Lehmann's bounds on three ¹A₁ levels of BeH₃⁵⁺ (triangle with a tail, R = 1.25 bohr)

Two electrons move in the continuum around fixed nuclei: H(1), H(2) and Be form an equilateral triangle of side R, and H(3) is a distance R beyond Be, on the line from the triangle's centre, where R = 1.25. In atomic units Ĥ = h₁ + h₂ + 1/r₁₂, with h = −∇²/2 − 1/r_H(1) − 1/r_H(2) − 4/r_Be − 1/r_H(3). Energies omit the nuclear repulsion, 1/1.25 + 3·4/1.25 + 2·1/2.415 ≈ 11.228. The point group is C2v, with H(1) at (0, 0.63, −0.95), H(2) at (0, −0.63, −0.95), Be at (0, 0, 0.13) and H(3) at (0, 0, 1.38). In the sector ¹A₁ (totally symmetric), the levels are E₀ ≤ E₁ ≤ …, with each multiplet counted once. Enclose the lowest few together.

Energy bounds are rounded outwards (lower ones and ρ down, upper ones up), and certified gaps are rounded up. Heights above E₀ and their percentages come from the printed bounds.

The states of h below −1.17 are counted by the eigenvalues above 1 of its Birman–Schwinger kernel. Expanding that in 2024 Sturmians, with a bound on the rest, shows that eigenvalue number 31 is at most 0.945, so there are only 30: 13×a₁ + 7×b₂ + 7×b₁ + 3×a₂. Gaussian orbitals |i⟩ approximate those, and 3×b₂ + 6×a₁ + 3×b₁ + a₂ more allow for correlation. Bounds on their residuals prove h ≥ Σ eᵢ|i⟩⟨i| − 1.17(1 − P), where P projects on all 43. These are the main ones used below, with their radius about the centre of charge, their mean inverse distance from each kind of centre (which shows where they sit) and their e:

orbital | √⟨r²⟩ | ⟨1/r_H(1)⟩ | ⟨1/r_Be⟩ | ⟨1/r_H(3)⟩ | e
1a₁ | 0.451 | 0.81 | 4.00 | 0.80 | −10.405
2a₁ | 1.15 | 1.21 | 1.10 | 0.62 | −4.813
3a₁ | 1.40 | 0.57 | 1.15 | 1.27 | −4.141
4a₁ | 1.7 | 0.68 | 0.74 | 0.75 | −2.755
5a₁ | 2.2 | 0.65 | 0.69 | 0.52 | −2.398
6a₁ | 1.9 | 0.57 | 0.62 | 0.47 | −2.310
7a₁ | 2.7 | 0.39 | 0.62 | 0.58 | −2.071

Without repulsion a configuration has its bare energy, the sum of its e. A state with an electron outside P is only known to lie above −10.405 − 1.17 = −11.575, a ceiling on every bound from these orbitals. Bazley's projection restores part of the repulsion: by Cauchy–Schwarz, 1/r₁₂ is at least the operator that is (Q r₁₂ Q)⁻¹ on a set Q of configurations and 0 elsewhere, so that replacement lowers every level.

Alone in Q, a configuration is lifted by 1/⟨r₁₂⟩, which is less than its true ⟨1/r₁₂⟩, while the others stay at their bare energies. The lowest few are:

sector | configuration | bare | ⟨r₁₂⟩ | bare + 1/⟨r₁₂⟩ | ⟨1/r₁₂⟩
¹A₁ | (1a₁)² | −10.405 − 10.405 = −20.810 | 0.5477 | −18.98 | 2.50
¹A₁ | 1a₁ 2a₁ | −10.405 − 4.813 = −15.218 | 1.155 | −14.35 | 1.13
¹A₁ | 1a₁ 3a₁ | −10.405 − 4.141 = −14.546 | 1.295 | −13.77 | 1.08
¹A₁ | 1a₁ 4a₁ | −10.405 − 2.755 = −13.160 | 1.649 | −12.55 | 0.732
¹A₁ | 1a₁ 5a₁ | −10.405 − 2.398 = −12.803 | 2.092 | −12.32 | 0.701
¹A₁ | 1a₁ 6a₁ | −10.405 − 2.310 = −12.715 | 1.878 | −12.18 | 0.625
¹A₁ | 1a₁ 7a₁ | −10.405 − 2.071 = −12.476 | 2.494 | −12.08 | 0.584

That projection supplies a ρ ≤ Eₙ. Take the lowest n Ritz functions ψ of K correlated Gaussians, with upper bounds λ and residuals r = (Ĥ − λ)ψ. If their matrix of (Ĥ − x)(Ĥ − ρ) has k negative eigenvalues, then at least k levels lie between x and ρ, so Eₙ₋ₖ > x. That is Lehmann's bound. Even with half its kinetic energy, h is certified to stay above −19.8. So with T the electrons' kinetic energy and any s > 0, Ĥ + c ≥ (T + s)/2 for c = 39.6 + s/2. Dividing the product by Ĥ + c gives a weighted bound, in which (ρ + c)μ takes the place of ‖r‖² when x is near λ, for a certified μ ≥ 2⟨r|(T + s)⁻¹|r⟩. For comparison, "one by one" estimates the gap from applying that to single functions from the top down, each taking as its ρ the better of the result for the level above and Bazley's bound on it.

¹A₁ has 19·20/2 (a₁⊗a₁) + 10·11/2 (b₂⊗b₂) + 10·11/2 (b₁⊗b₁) + 4·5/2 (a₂⊗a₂) = 310 configurations. With Q made from the lowest orbitals:

orbitals | size of Q | E₀ ≥ | E₁ ≥ | E₂ ≥ | E₃ ≥
1 | 1 | −18.985 | −15.218 | −14.546 | −13.160
2 | 3 | −18.967 | −14.546 | −14.337 | −13.160
3 | 4 | −18.964 | −14.546 | −14.336 | −13.160
4 | 7 | −18.912 | −14.336 | −13.726 | −13.160
6 | 10 | −18.909 | −14.334 | −13.723 | −13.160
9 | 21 | −18.899 | −14.290 | −13.720 | −12.715
13 | 34 | −18.895 | −14.289 | −13.720 | −12.544
30 | 153 | −18.868 | −14.275 | −13.674 | −12.524
36 | 216 | −18.859 | −14.264 | −13.668 | −12.502
43 | 310 | −18.663 | −14.206 | −13.587 | −12.491

Take n = 3, ρ = −12.491, s = 10 and c = 44.6. In brackets is each Ritz value's gap to its weighted lower bound, with both rounded outwards:

K | λ₀ | λ₁ | λ₂ | seconds
12 | −18.426 (0.563) | −14.021 (4.772) | −13.408 (4.444) | 0.3
24 | −18.456 (0.151) | −14.146 (1.065) | −13.510 (1.389) | 0.7
48 | −18.466 (0.021) | −14.165 (0.155) | −13.535 (0.332) | 1.9
96 | −18.4676 (0.0032) | −14.169 (0.021) | −13.539 (0.038) | 7.3
192 | −18.46781 (0.00042) | −14.1694 (0.0025) | −13.5404 (0.0039) | 31
384 | −18.467843 (0.000049) | −14.16951 (0.00036) | −13.54047 (0.00061) | 130

At K = 384, the certified gaps compare with the estimates from the matrix's diagonal alone:

level | ‖r‖²/(ρ − λ) | unweighted gap | μ(ρ + c)/(ρ − λ) | weighted gap | one by one
E₀ | 1.51/5.976843 ≈ 0.25 | 0.26 | 8.92×10⁻⁶·32.109/5.976843 ≈ 4.8×10⁻⁵ | 0.000049 | 6.3×10⁻⁵
E₁ | 1.14/1.67851 ≈ 0.68 | 0.84 | 1.84×10⁻⁵·32.109/1.67851 ≈ 0.00035 | 0.00036 | 0.00091
E₂ | 1.51/1.04947 ≈ 1.4 | 1.3 | 1.95×10⁻⁵·32.109/1.04947 ≈ 0.00060 | 0.00061 | 0.00060

level | leading configurations (uncertified) | best enclosure | height above E₀
E₀ | (1a₁)² 98% | [−18.467892, −18.467843] | —
E₁ | 1a₁ 2a₁ 96% | [−14.16987, −14.16951] | [4.297973, 4.298382] (±0.0048%)
E₂ | 1a₁ 3a₁ 95% | [−13.54108, −13.54047] | [4.926763, 4.927422] (±0.0067%)